Weighted clusters for the mixed-spin (1/2, 3/2) Heisenberg model on the two-sublattice square lattice

Spins 1/2 (A sites) and 3/2 (B sites) sit on the infinite square lattice. Its 2D cell has two sites (A, B), and B(1,0) is B shifted by (1,0) cells. Each cell's four bonds are equivalent, with J = 1: A–B, A–B(1,0), A–B(0,1), A–B(1,1).
H = Σ J Sᵢ·Sⱼ counts each bond once, with ħ = 1. Bound the ground-state energy per site, e.

Bounds are rounded outwards (lower ones down, upper ones up), and a tiny safety margin can shift even round values. Gaps and percentages come from the printed numbers.

Let c be the mean of ⟨S·S⟩ over the bonds. Then e = 2c. Adding angular momenta shows 4c ≥ −7/2 on a four-arm star (A, B, B(1,0), B(0,1), B(1,1)). Multiplying by 0.5 gives e ≥ −1.7500.

Any state bounds e from above. These repeat a unit along the given cell vectors, perhaps with commuting or disjoint gates on top, so that interval arithmetic can evaluate them on the infinite lattice.
optimized unit | repeated by | e ≤
two unentangled spins | (1,0) (0,1) | −1.5 + 10⁻⁶
two spins with 4 commuting gates exp(−iθSᶻSᶻ), one a bond, in local axes | (1,0) (0,1) | −1.6989
two 10-site clusters | (3,−1) (1,3) | −1.6406
two 10-site clusters joined by two 3-site and six 2-site gates | (3,−1) (1,3) | −1.6947

For Anderson's cluster bound, spread one cell's total coupling, 4 for c, over the matching terms in a cluster, to make an operator W. Averaged over its symmetry copies, ⟨W⟩ = 2e in the ground state, so e ≥ λ/2 for its lowest eigenvalue λ. The weights can be tuned, and other terms added with weights that cancel over equivalent places, since neither changes that average. These are six of 40 clusters tried with tuned weights, each the best trade-off of bound and simplicity in its size range, except IV, picked as a weaker contrast:
I, A with two of its four neighbours: A, B(1,0), B(0,1)
II, A with three of its four neighbours: A, B, B(1,0), B(0,1)
III, A with its four neighbours: A, B, B(1,0), B(0,1), B(1,1)
IV, B with its four neighbours: B, A, A(−1,0), A(0,−1), A(−1,−1)
V, a bond with four of its six neighbours and one further site: A, B, A(−1,−1), B(1,1), B(−1,−1), B(1,0), B(0,1)
VI, a bond with its six neighbours and one further site: A, B, A(−1,−1), B(1,1), B(−1,−1), A(−1,0), A(0,−1), B(1,0), B(0,1)

The table has certified lower bounds on e, with the number of free weights in brackets. The gap is from a row's best bound to the best trial state's energy, relative to that energy's magnitude, 1.6989.
cluster | sites | bonds | equal weights | tuned weights | added pair terms | added four-site terms | gap | seconds
I | 3 | 2 | −2.0001 | none free | none free | not run | 18% | <0.1
II | 4 | 3 | −1.8334 | −1.8334 (1) | none free | none free | 7.9% | <0.1
III | 5 | 4 | −1.7501 | none free | none free | none free | 3.0% | <0.1
IV | 5 | 4 | −2.2501 | none free | none free | none free | 32% | <0.1
V | 7 | 6 | −1.8240 | −1.7499 (4) | −1.7456 (11) | −1.7456 (22) | 2.7% | 0.5
VI | 9 | 10 | −1.8647 | −1.7499 (6) | −1.7433 (18) | not run | 2.6% | 5
On VI, tuned weights close 69% of the gap from −1.8647 and added pair terms 4.0%. The 4 sites of II beat the 5 of IV by 0.4167.

Number the sites of III from 1 to 5. Equal weights put 1 for c on 1–2, 1–3, 1–4, 1–5. For total Sᶻ = 7/2, 9/2, 11/2, 13/2, W's lowest levels are −3.5000, −3.5000, −3.5000, 3.0000, and no other sector goes below the least of them. Interval Cholesky factorization proves W ≥ −3.5001, so e ≥ −1.7501.

The best lower bound is the table's entry for VI with added pair terms, whose certificate isn't printed. So −1.7433 ≤ e ≤ −1.6989, which is 0.1989 to 0.2433 below the unentangled state's −1.5. Quantum Monte Carlo on 968 sites at temperature 1/20 gives an uncertified −1.7193 ± 0.0003, 54% of the way from the lower bound to the upper.